Raising a lower bound with batches of operators: 6 electrons in 5 orbitals of ethynol with its C2–C1–H4 angle at 95°

Ethynol (C₂H₂O, SMILES C#CO, with its heavy atoms numbered from the left), with its C2–C1–H4 angle set to 95°. It lies in the xy plane. Bond lengths in Å: C1–C2 1.20. We keep 6 electrons in 5 localized RHF/cc-pVDZ orbitals, and freeze the other 16. Filled in the mean field: 1 = sp(O), 2 = σ(C1–C2), 3 = πz(C1–C2). Empty: 4 = π*(C1–C2), 5 = πz*(C1–C2).

Let a_p and b_p remove an up and a down electron from orbital p, and E_pq = a_p†a_q + b_p†b_q. Then H = Σ h_pq E_pq + ½ Σ (pq|rs) (E_pq E_rs − δ_qr E_ps) is defined by these rounded integrals, with h_pq = h_qp and (pq|rs) = (qp|rs) = (rs|pq). Any others are set to zero. That can drop small repulsion integrals, apart from their mean field, which we add to h. With that and the rounding, this H is only a model of the active space. Energies are in millihartree.
h11 = −2621, h22 = −2170, h33 = −2248, h44 = −1967, h55 = −1914, h12 = −23, h14 = 11, h24 = −67, h35 = 12
(11|11) = 871, (11|22) = 199, (11|33) = 258, (11|44) = 317, (11|55) = 286, (22|22) = 533, (22|33) = 412, (22|44) = 432, (22|55) = 448, (33|33) = 496, (33|44) = 455, (33|55) = 486, (44|44) = 528, (44|55) = 470, (55|55) = 513
(14|14) = 23, (15|15) = 7, (23|23) = 23, (24|24) = 92, (25|25) = 43, (34|34) = 15, (35|35) = 130, (45|45) = 20
(11|12) = −6, (11|14) = −96, (11|24) = 51, (11|35) = −63, (22|12) = −5, (22|14) = 24, (22|24) = −68, (22|35) = 76, (33|12) = 2, (33|14) = 23, (33|24) = 20, (33|35) = −19, (44|12) = 4, (44|14) = 23, (44|24) = 38, (44|35) = −41, (55|14) = 20
(12|14) = 3, (12|24) = 8, (12|35) = −6, (14|24) = −2, (15|25) = −3, (23|25) = 18, (23|34) = 3, (23|45) = −12, (24|35) = −70, (25|34) = −10, (25|45) = −2, (34|45) = −6

E₀ is the lowest energy of this finite-basis H for 6 electrons with total spin 0. ⟨H⟩ is linear in the moments γ_pq = ⟨E_pq⟩ and Γ(pq|rs) = ⟨E_pq E_rs⟩ − δ_qr γ_ps, the spin-free one- and two-electron reduced density matrices (RDMs). As H is real, we can take the state to be real, with γ_pq = γ_qp and Γ(pq|rs) = Γ(rs|pq) = Γ(qp|sr). Minimizing ⟨H⟩ over all values of the moments that meet a chosen set of necessary conditions is a semidefinite program, and gives a lower bound (the variational 2-RDM method, or bootstrap).

Our operators are the excitations E_pq, the triplet excitations M_pq = √6 b_p†a_q, the singlet pairs S_pq = b_q a_p + b_p a_q, the triplet pairs T_pq = √6 a_q a_p, the hole pairs S† and T†, and c_p = √2 a_p and c†. The square roots only clear fractions. Averaging a state over all directions of its spin leaves γ and Γ unchanged, so we always do so, for trial states too. Then γ and Γ determine the averages of our operators' products.

The N-representability conditions that we impose are:
- Sum rules, two for the number of electrons and one for the total spin: Σ γ_pp = 6, Σ_r Γ(pq|rr) = 5γ_pq and Σ_r Γ(pr|rq) = −γ_pq.
- Box bounds: 0 ≤ γ_pp ≤ 2, 0 ≤ Γ(pp|qq) ≤ 4, and any other γ is within ±1 and Γ within ±2.
- ⟨A†A⟩ ≥ 0 for each single operator A above.
- The square O†O has ⟨O†O⟩ ≥ 0 for every real combination O of the operators in a chosen basis, so that their moment matrix ⟨A†B⟩ is positive semidefinite. It has a block for each type of operator, and the constant 1 counts as type E. Complete blocks give the P (S, T), Q (S†, T†) and G (E, M) conditions.

This H is small enough to diagonalize, so we do that first. To make a trial state, we take the main kets of the exact lowest state, and optimize and round their amplitudes. This trial state, which we don't normalize, gives an upper bound. In its kets, pq creates the singlet pair a_p†b_q† + a_q†b_p†, and pp creates a_p†b_p†.
ψ = 200|11 22 33⟩ − 25|11 22 55⟩ − 18|11 33 44⟩ + 13|11 24 35⟩ + 8|11 24 33⟩ − 8|11 33 55⟩ + 4|11 25 34⟩ + 4|11 44 55⟩ + 3|11 22 35⟩ − 3|11 22 44⟩ − 3|11 35 44⟩ − 2|22 33 44⟩
Its energy is U ≈ −8789.430, and its correlation energy, counted from its first ket, is 41. The orbitals hold 2.00, 1.96, 1.96, 0.03 and 0.05 electrons. By the gap we mean U minus the lower bound, and by a gain or loss a rise or fall of the lower bound. We also solve with complete blocks beforehand, and use that bound and E₀ to judge our progress and decide when to stop.

We start with these operators in the basis:
Complete blocks: E
The bound is then −8827.5.

For a large molecule, one solve for each operator is too slow, so here we add batches of up to 6. A candidate is an operator or small group that would give its block a negative eigenvalue at the minimizer, and its square is that of the lowest eigenvector. In each round we shortlist up to 80 candidates, by cheap estimates that use ψ. Choices are made before rounding, and ties or very near ties are broken arbitrarily. Gains, losses and computed bounds follow from the rounded gaps, so a very small gain or loss shows as zero. Moments, matrix entries, weights and other diagnostics are each rounded from unrounded values, so they can disagree in the last digits, or show as zero when small. Numbers are computed in floating point unless they are called proved. Proved bounds are rounded outwards, and the windows between them come from the printed numbers, as do percentages. By the minimizer we mean the optimal moments, taken near their analytic centre if they aren't unique.

If a square averages to −v at the minimizer, forcing it up to zero should raise the bound by about kv²/2, where k is its stiffness. A new operator often gains more than that, since it allows other squares too. One extra solve gives the stiffness of every square: 1/k = gᵀ(∇²Φ)⁻¹g, where g is the gradient of that average with respect to the independent moments, and Φ = −μ Σ log det is the interior-point solver's barrier, summed over the blocks and scalar inequalities, at the central path's point with μ = gap/200.

Candidates can overlap, if they push the minimizer the same way. With C_ij = g_iᵀ(∇²Φ)⁻¹g_j, the overlap of two is C_ij/√(C_ii C_jj), and a batch's joint estimate is the maximum of w·v − wᵀCw/2 over weights w ≥ 0. We fill batches in several ways: by violation per operator, by estimate per operator, by whatever adds most to the joint estimate per operator, and by estimate within each of the two most promising blocks, if that gives a full batch that is new. To offset the factors √6, we divide the violations in blocks M, T and T† by 3 before comparing them. We then solve again for each batch and keep the best. The gains of single candidates and pairs are shown only for comparison, and the pairs are mostly those with the lowest and highest overlaps.

The dual solution is a certificate: it writes ⟨H⟩ as the bound plus nonnegative terms, such as weighted squares. A term's slack is its value in ψ, so the slacks add up to the gap and show where the bound, or ψ, falls short. In a tight certificate, an operator's square can therefore have a large weight only if the operator nearly annihilates ψ. A certificate's split into squares isn't unique, so squares that we quote in different places can come from different splits.

Round 1. The gap is 38.1.
Terms with most slack, taking at most one from each block: the square of E24 − 0.97 E35 − 0.71 E22 + 1.82 + … with weight 137 has 10; the square of M35 with weight 37 has 3.5.
The candidates in any of the batches:
add | lowest eigenvector of the enlarged matrix | eigenvalue −v | eigenvector's square in ψ | k | kv²/2 | gain
M35, M53 | M35 − 0.2 M53 | −0.34 | 0.074 | 130 | 7.5 | 10.6
S22, S55 | S55 + 0.2 S22 | −0.12 | 0.13 | 400 | 2.9 | 4.5
S33, S55 | S55 + 0.2 S33 | −0.23 | 0.054 | 290 | 7.7 | 10.1
S22†, S33†, S44†, S55† | 0.7 S33† + 0.7 S22† + 0.3 S55† + 0.2 S44† | −0.61 | 0.20 | 74 | 14 | 24.0
S22†, S44† | S22† + 0.2 S44† | −0.22 | 0.083 | 290 | 7.0 | 8.7
S33†, S55† | S33† + 0.2 S55† | −0.22 | 0.049 | 300 | 7.3 | 8.8
Some pairs of them:
one | other | overlap | gain from both
M35, M53 | S22, S55 | 0.14 | 11.0
M35, M53 | S33, S55 | 0.94 | 10.6
M35, M53 | S33†, S55† | 0.93 | 10.6
S22, S55 | S33†, S55† | 0.12 | 10.9
The batches:
filled by | candidates | sum of estimates | joint estimate | gain
most violated | S22†, S33†, S44†, S55†; S33, S55 | 21.7 | 15 | 24.9
highest estimates | M35, M53; S33†, S55†; S33, S55 | 22.5 | 7.9 | 10.6
best joint estimate | M35, M53; S22†, S44†; S22, S55 | 17.4 | 13 | 18.4
We keep S33, S55, S22†, S33†, S44† and S55†. To see why S55 and S33 go together, note that S55|11 22 55⟩ = S33|11 22 33⟩. These kets have amplitudes −25 and 200 in ψ, so they cancel in S55 + 0.12 S33. Its square averages to 0.0068 in ψ, against 0.068 for S55 alone. The new certificate has S33 in the square of S55 + 0.15 S33, with weight 17.

Round 2. The gap is 13.22.
Terms with most slack: the square of E25 + 0.46 E32 − 0.42 E23 + 0.12 E54 + … with weight 94 has 3.1; the square of S34† with weight 29 has 0.9.
The off-diagonal moments that lower the minimizer's energy most, relative to ψ, are Γ(24|35) = 0.28 (0.21 in ψ; coefficient −140 in ⟨H⟩, counting every term with this moment), Γ(24|24) = −0.26 (−0.18 in ψ; coefficient 92 in ⟨H⟩), Γ(35|35) = −0.28 (−0.24 in ψ; coefficient 130 in ⟨H⟩) and Γ(22|24) = 0.108 (0.080 in ψ; coefficient −136 in ⟨H⟩).
The candidates in any of the batches:
add | eigenvector | −v | in ψ | k | kv²/2 | gain
M24, M35, M42, M53 | 0.7 M35 − 0.7 M24 − 0.2 M53 + 0.2 M42 | −0.34 | 0.058 | 85 | 4.9 | 6.37
M33, M55 | 0.7 M33 + 0.7 M55 | −0.072 | 0.0046 | 790 | 2.0 | 2.08
S22 | S55 + 0.1 S33 + 0.04 S22 | −0.0067 | 0.0024 | 5500 | 0.12 | 0.17
S23, S45 | S45 − 0.2 S23 | −0.085 | 0.029 | 490 | 1.8 | 2.27
S25, S34 | 0.7 S25 + 0.7 S34 | −0.073 | 0.017 | 1000 | 2.7 | 2.48
S11† | 0.8 S11† + 0.5 S22† + 0.3 S33† + 0.1 S44† + … | −0.037 | 0.011 | 330 | 0.23 | 0.85
S23†, S45† | S23† − 0.2 S45† | −0.087 | 0.029 | 690 | 2.6 | 3.32
S24† | 0.9 S22† − 0.3 S24† − 0.2 S33† + 0.1 S44† + … | −0.0078 | 0.0083 | 2500 | 0.08 | 0.20
S25†, S34† | 0.7 S25† + 0.7 S34† | −0.074 | 0.017 | 1000 | 2.7 | 2.52
Some pairs of them:
one | other | overlap | gain from both
S22 | S23, S45 | −0.24 | 2.81
S22 | S11† | 0.02 | 1.06
S23, S45 | S23†, S45† | 0.82 | 3.32
S25, S34 | S25†, S34† | 1.00 | 2.52
The batches:
filled by | candidates | sum of estimates | joint estimate | gain
most violated | S23†, S45†; S23, S45; S25†, S34† | 7.1 | 4.1 | 5.83
highest estimates | S25†, S34†; S25, S34; S23†, S45† | 8.0 | 4.1 | 5.83
best joint estimate | S25†, S34†; S23†, S45†; S22; S11† | 5.65 | 4.8 | 7.16
block M only | M24, M35, M42, M53; M33, M55 | 6.9 | 5.5 | 6.49
block S† only | S25†, S34†; S23†, S45†; S11†; S24† | 5.61 | 4.5 | 8.17
We keep S11†, S23†, S24†, S25†, S34† and S45†. Note that S23†|11 24 35⟩ = S45†|11 22 33⟩ and S23†|11 25 34⟩ = S45†|11 22 33⟩. In ψ, |11 24 35⟩, |11 25 34⟩ and |11 22 33⟩ have amplitudes 13, 4 and 200, so they cancel in S23† − 0.085 S45†. Its square averages to 0.0010 in ψ, against 0.015 for S23† alone. The new certificate has S45† in the square of S23† + 0.62 S25† + 0.1 S34† − 0.09 S45†, with weight 65, and its cross terms with S45† supply −12 of the coefficient −20 of Γ(25|34) in ⟨H⟩.

Round 3. The gap is 5.05.
Slack in each block or other part of the certificate, leaving out any that rounds to zero: single operators 0.4, E 2.5, S 0.2, S† 2.0.
Terms with most slack: the square of E25 − 0.65 E23 + 0.38 E45 − 0.23 E34 + … with weight 73 has 1.0; the square of S25† + 0.75 S23† + 0.61 S34† − 0.04 S45† with weight 61 has 0.9.
Off the diagonal, the energy is lowered most by Γ(24|24) = −0.22 (−0.18 in ψ; coefficient 92 in ⟨H⟩), Γ(35|35) = −0.270 (−0.243 in ψ; coefficient 130 in ⟨H⟩), Γ(25|25) = −0.13 (−0.08 in ψ; coefficient 43 in ⟨H⟩) and Γ(25|34) = 0.02 (−0.05 in ψ; coefficient −20 in ⟨H⟩).
The candidates in any of the batches:
add | eigenvector | −v | in ψ | k | kv²/2 | gain
S22 | S55 + 0.1 S33 + 0.06 S22 | −0.016 | 0.0041 | 4600 | 0.59 | 0.41
S24 | 0.9 S55 + 0.5 S24 + 0.1 S33 | −0.0084 | 0.0077 | 2200 | 0.08 | 0.15
S44 | 0.9 S55 − 0.4 S44 + 0.1 S33 | −0.013 | 0.0013 | 510 | 0.04 | 0.10
S12† | 0.7 S12† − 0.6 S22† − 0.3 S33† + 0.2 S24† + … | −0.011 | 0.0065 | 610 | 0.04 | 0.07
S13† | 0.7 S13† + 0.6 S23† + 0.4 S25† + 0.1 S34† + … | −0.0013 | 0.0019 | 1400 | <0.01 | 0.00
S14† | 0.7 S14† − 0.5 S22† − 0.4 S11† + 0.3 S24† + … | −0.0018 | 0.0032 | 4100 | 0.01 | 0.06
S35† | 0.7 S24† − 0.6 S35† − 0.4 S22† − 0.03 S55† + … | −0.016 | 0.0087 | 2100 | 0.27 | 0.26
T24, T35 | 0.7 T35 − 0.7 T24 | −0.031 | 0.0015 | 1900 | 0.91 | 0.74
T24†, T35† | 0.7 T24† − 0.7 T35† | −0.032 | 0.0012 | 1900 | 1.0 | 0.80
Some pairs of them:
one | other | overlap | gain from both
S44 | T24†, T35† | 0.70 | 1.13
S13† | S14† | −0.26 | 0.07
S35† | T24, T35 | 0.57 | 0.77
T24, T35 | T24†, T35† | 0.99 | 0.80
The batches:
filled by | candidates | sum of estimates | joint estimate | gain
most violated | S35†; S22; S44; S12†; S24; S14† | 1.03 | 0.82 | 0.98
highest estimates | S22; T24†, T35†; T24, T35; S35† | 2.77 | 1.2 | 1.11
best joint estimate | S22; T24†, T35†; S24; S12†; S13† | 1.71 | 1.3 | 1.16
We keep S22, S24, S12†, S13†, T24† and T35†. The new certificate has S22 in the square of S55 + 0.14 S33 + 0.08 S24 + 0.04 S22, with weight 32.

Round 4. The gap is 3.89.
The candidates in any of the batches:
add | eigenvector | −v | in ψ | k | kv²/2 | gain
M24, M35, M42, M53 | 0.7 M35 − 0.7 M24 − 0.1 M53 + 0.1 M42 | −0.033 | 0.0064 | 790 | 0.43 | 0.45
M33, M55 | 0.7 M55 + 0.7 M33 | −0.0040 | 0.0046 | 1600 | 0.01 | 0.02
M35, M42, M53 | M35 − 0.1 M53 + 0.03 M42 | −0.00060 | 0.0035 | 1400 | <0.01 | 0.00
S44 | 0.7 S55 + 0.7 S44 + 0.1 S33 + 0.1 S22 + … | −0.072 | 0.0034 | 250 | 0.65 | 0.83
S15† | 0.7 S15† + 0.6 S25† + 0.4 S34† − 0.03 S13† + … | −0.0016 | 0.0064 | 1700 | <0.01 | 0.02
T14† | 0.7 T14† + 0.6 T35† + 0.4 T24† | −0.0014 | 0.0056 | 7100 | 0.01 | 0.02
Some pairs of them:
one | other | overlap | gain from both
M24, M35, M42, M53 | M33, M55 | 0.17 | 0.45
M24, M35, M42, M53 | S44 | −0.16 | 1.39
M33, M55 | M35, M42, M53 | 0.75 | 0.02
M35, M42, M53 | S44 | −0.60 | 0.83
The batches:
filled by | candidates | sum of estimates | joint estimate | gain
most violated | S44; M24, M35, M42, M53; S15† | 1.08 | 1.3 | 1.40
highest estimates | S44; M24, M35, M42, M53; T14† | 1.09 | 1.3 | 1.40
best joint estimate | S44; M33, M55; M35, M42, M53 | 0.66 | 1.1 | 0.83
block M only | M24, M35, M42, M53; M33, M55 | 0.44 | 0.43 | 0.45
We keep M24, M35, M42, M53, S44 and S15†. Note that M24|11 33 44⟩ = −M42|11 22 33⟩. These kets have amplitudes −18 and 200 in ψ, so they cancel in M24 − 0.09 M42. Its square averages to 0.0049 in ψ, against 0.054 for M24 alone. The new certificate has M42 in the square of M35 − 0.89 M24 − 0.15 M53 + 0.11 M42, with weight 13, and its cross terms with M42 supply −5.7 of the coefficient −20 of Γ(25|34) in ⟨H⟩.

Round 5. The gap is 2.488.
Slack by part: E 1.40, M 0.03, S 0.11, S† 0.91, T† 0.04.
Off the diagonal, the energy is lowered most by Γ(24|24) = −0.198 (−0.178 in ψ; coefficient 92 in ⟨H⟩), Γ(35|35) = −0.257 (−0.243 in ψ; coefficient 130 in ⟨H⟩) and Γ(25|25) = −0.12 (−0.08 in ψ; coefficient 43 in ⟨H⟩).
The candidates in any of the batches:
add | eigenvector | −v | in ψ | k | kv²/2 | gain
M22 | 0.7 M35 − 0.6 M24 − 0.4 M22 − 0.1 M53 + … | −0.0041 | 0.0026 | 7500 | 0.063 | 0.081
M25, M34 | 0.8 M34 + 0.7 M25 | −0.0054 | 0.012 | 780 | 0.011 | 0.013
M44 | 0.7 M35 − 0.7 M24 + 0.2 M44 − 0.1 M53 + … | −0.0022 | 0.0010 | 12000 | 0.029 | 0.043
M55 | 0.7 M35 − 0.7 M24 − 0.1 M53 + 0.1 M55 + … | −0.00030 | 0.0015 | 15000 | 0.001 | 0.002
S12 | 0.9 S55 + 0.4 S44 + 0.2 S24 − 0.014 S12 + … | −0.00041 | 0.0035 | 55000 | 0.005 | 0.011
S35 | 0.7 S24 − 0.6 S35 + 0.4 S44 + 0.08 S55 + … | −0.020 | 0.010 | 1000 | 0.20 | 0.262
S14† | 0.7 S14† − 0.5 S11† + 0.5 S22† − 0.2 S24† + … | −0.00073 | 0.00064 | 48000 | 0.013 | 0.044
S35† | 0.6 S24† − 0.6 S35† − 0.4 S22† − 0.04 S55† + … | −0.020 | 0.0087 | 1700 | 0.34 | 0.397
Some pairs of them:
one | other | overlap | gain from both
M22 | M44 | 0.83 | 0.082
M44 | S35† | 0.07 | 0.432
M55 | S35 | −0.32 | 0.273
S35 | S35† | 0.73 | 0.398
The batches:
filled by | candidates | sum of estimates | joint estimate | gain
most violated | S35†; S35; M22; M25, M34; S14† | 0.627 | 0.39 | 0.504
highest estimates | S35†; S35; M22; M44; S14†; S12 | 0.650 | 0.41 | 0.513
best joint estimate | S35†; S12; M22; S35; S14†; M55 | 0.622 | 0.41 | 0.538
We keep M22, M55, S12, S35, S14† and S35†.

With 30 operators added, the bound is −8791.380 and the gap is 1.950. We stop here, because little is left to gain in this way.

To judge what completing one block would gain, we can add up kv²/2 over the negative eigenvectors that it would have at the last minimizer:
block | lowest eigenvalue | Σ kv²/2 | gain
M | −0.0088 | 0.13 | 0.193
S | −0.00031 | 0.004 | 0.011
T | 0.0003 | 0 | 0.000
T† | −0.00079 | 0.003 | 0.008
Completing every block, which gives all of P, Q and G, would leave a gap of 1.737. Adding the T1 and T2 conditions as well, ⟨O†O + OO†⟩ ≥ 0 for every cubic O, would leave 0.211.

The sum-of-squares certificate for the conditions that we chose, rounded to rational numbers and verified in exact arithmetic, proves E₀ ≥ −8791.381. These are some of its main squares:
weight | operator | slack
244 | E35 − 0.38 E24 + 0.28 E22 − 0.67 + … | 0.58
142 | E24 − 0.19 E33 − 0.16 E55 + 0.45 + … | 0.24
68 | S22† − 0.29 S24† + 0.25 S33† + 0.19 S14† + … | 0.08
49 | E54 − 0.85 E32 + 0.58 E23 − 0.48 E45 + … | 0.04
28 | S55 + 0.57 S44 + 0.14 S33 + 0.11 S22 + … | 0.08
18 | M35 − 0.87 M24 − 0.26 M22 − 0.15 M53 + … | 0.02
Since E35 puts an electron into the nearly full πz(C1–C2), it nearly annihilates ψ, and its square averages to only 0.056 there.

With the trial state, we have proved −8791.381 ≤ E₀ ≤ −8789.430, a window of 1.951, or 4.8% of ψ's correlation energy. Our earlier diagonalization gave E₀ ≈ −8789.562, so the lower bound is off by 1.819 and the upper by 0.132.